The scattering parameter of the finite-range potential −r² ln r in two dimensions, |m| = 1, bounded by its Born series

In the continuum in two dimensions, H = −∇² + g v(r) (ħ = 1, mass ½), with v(r) = −r² ln r for r < 1 and v = 0 beyond. At zero energy and |m| = 1 the radial function R approaches r − a/r. How tightly do N Born terms confine a at g = 60 and g = −40, and what changes with |m| = 2?

Bounds are rounded outwards (lower ones down, upper ones up), as is the limit on the eigenvalues x, but coefficients in formulas go to the nearest. Percentages, except shares of μ, come from the printed numbers.

Expand R/r = Σ(−g)ⁿfₙ from the free solution f₀ = 1. Later orders are bounded and solve −fₙ₊₁″ − 3fₙ₊₁′/r = v fₙ with fₙ₊₁′(1) = −2fₙ₊₁(1). Then a = m₀g − m₁g² + m₂g³ − …, with mₙ = fₙ₊₁(1).

v f₀ = −r² ln(r)
f₁ = 1/32 − 5r⁴/288 + r⁴ ln(r)/24
m₀ = 1/72 ≈ 0.01388889
v f₁ = −r² ln(r)/32 + 5r⁶ ln(r)/288 − r⁶ ln²(r)/24
f₂ = 7/9216 − 5r⁴/9216 + r⁴ ln(r)/768 + 17r⁸/192000 − 13r⁸ ln(r)/28800 + r⁸ ln²(r)/1920
m₁ = 11/36000 ≈ 0.0003055556
m₂ = 86699/12446784000, m₃ ≈ 1.595523×10⁻⁷, m₄ ≈ 3.657349×10⁻⁹, m₅ ≈ 8.384553×10⁻¹¹, m₆ ≈ 1.922213×10⁻¹²

These are moments of a positive measure μ on the eigenvalues x of the Birman–Schwinger kernel K = √v (−∇²)⁻¹ √v, and a = ∫ g dμ/(1 + gx). Here Tr K = 1/32 = 0.03125 and Tr K² = 5/9216 ≈ 0.00054253, which exceeds each x², so 0 < x < 1/42. For g > −42, Jensen's inequality for dμ shows that (g/72)/(1 + 11g/500) is below a for repulsion and above it for attraction. For x dμ it gives a ≤ g/72 − (11g²/36000)/(1 + 86699g/3803184). For (1 − 42x)dμ, whose mean is (m₁ − 42m₂)/(m₀ − 42m₁) = 3853/312816, it gives a ≥ (17689g/8088750)/(1 + 3853g/312816) + 0.0117020g/(1 + g/42). With m₀m₂ − m₁² ≈ 3.3799×10⁻⁹, m₀m₃ − m₁m₂ ≈ 8.7635×10⁻¹¹ and m₁m₃ − m₂² ≈ 2.3288×10⁻¹³, the two-point Gauss rule sharpens the first formula to (g/72 + 0.0000545592g²)/(1 + 0.0259283g + 0.0000689004g²). Decimals are shown rounded, while these formulas, the Born sums and the bounds use unrounded ones. The tables use such rules for N moments, fixing nodes at the ends of the range as needed (Radau, Lobatto), and gaps are relative to a as found by direct integration.

At g = 60 the series diverges, its radius being below m₀/m₁ ≈ 45.45:
N | Born sum | lower | upper | gap
1 | 0.8333 | 0.343 | 0.834 | 134%
2 | −0.2667 | 0.3591 | 0.381 | 6.0%
3 | 1.238 | 0.3645 | 0.3688 | 1.2%
4 | −0.8299 | 0.367276 | 0.36800 | 0.20%
5 | 2.014 | 0.367291 | 0.3673117 | 0.0056%
6 | −1.898 | 0.367309459 | 0.3673107 | 0.00034%
Direct integration (uncertified) gives 0.367309495, so the upper bound has 95% of the slack at N = 4.

At g = −40 the sector has no bound state, since 40 < 42:
N | Born sum | lower | upper | gap
1 | −0.5556 | −11.67 | −0.55 | 173%
2 | −1.044 | −10.83 | −4.62 | 97%
3 | −1.490 | −10.01 | −6.10 | 61%
4 | −1.899 | −8.60 | −6.4048 | 34%
5 | −2.273 | −6.55 | −6.41202 | 2.2%
6 | −2.617 | −6.4189 | −6.4123686 | 0.10%
7 | −2.932 | −6.412461 | −6.41237305 | 0.0014%
Direct integration (uncertified) gives −6.41237316, so the four-term sum misses by 70% and the Gauss rule by 0.12%.

With |m| = 2, R approaches r² − a/r², R/r² = Σ(−g)ⁿfₙ, f₀ = 1 and −fₙ₊₁″ − 5fₙ₊₁′/r = v fₙ with fₙ₊₁′(1) = −4fₙ₊₁(1):
v f₀ = −r² ln(r)
f₁ = 1/64 − 3r⁴/256 + r⁴ ln(r)/32
m₀ = 1/256 = 0.00390625
v f₁ = −r² ln(r)/64 + 3r⁶ ln(r)/256 − r⁶ ln²(r)/32
f₂ = 11/65536 − 3r⁴/16384 + r⁴ ln(r)/2048 + 83r⁸/1769472 − 19r⁸ ln(r)/73728 + r⁸ ln²(r)/3072
m₁ = 7/221184 ≈ 0.00003164786
m₂ = 1019/3623878656, m₃ ≈ 2.548493×10⁻⁹
Now Tr K = 1/64 = 0.015625 and Tr K² = 3/32768 ≈ 0.000091553, so 0 < x < 1/104. For g > −104, (578g/557793)/(1 + 1089g/278528) + 0.00287002g/(1 + g/104) ≤ a ≤ g/256 − (7g²/221184)/(1 + 1019g/114688). At g = 60 that is 0.15956 ≤ a ≤ 0.16006, around the integrated 0.1598181, a gap of 0.31% instead of 1.2%. The Gauss rule (g/256 + 0.0000109590g²)/(1 + 0.0109074g + 0.0000163851g²) gives a ≥ 0.1598126. Numerically, the largest x is 1/109.6 instead of 1/43.62, and its share of μ 86% instead of 95%.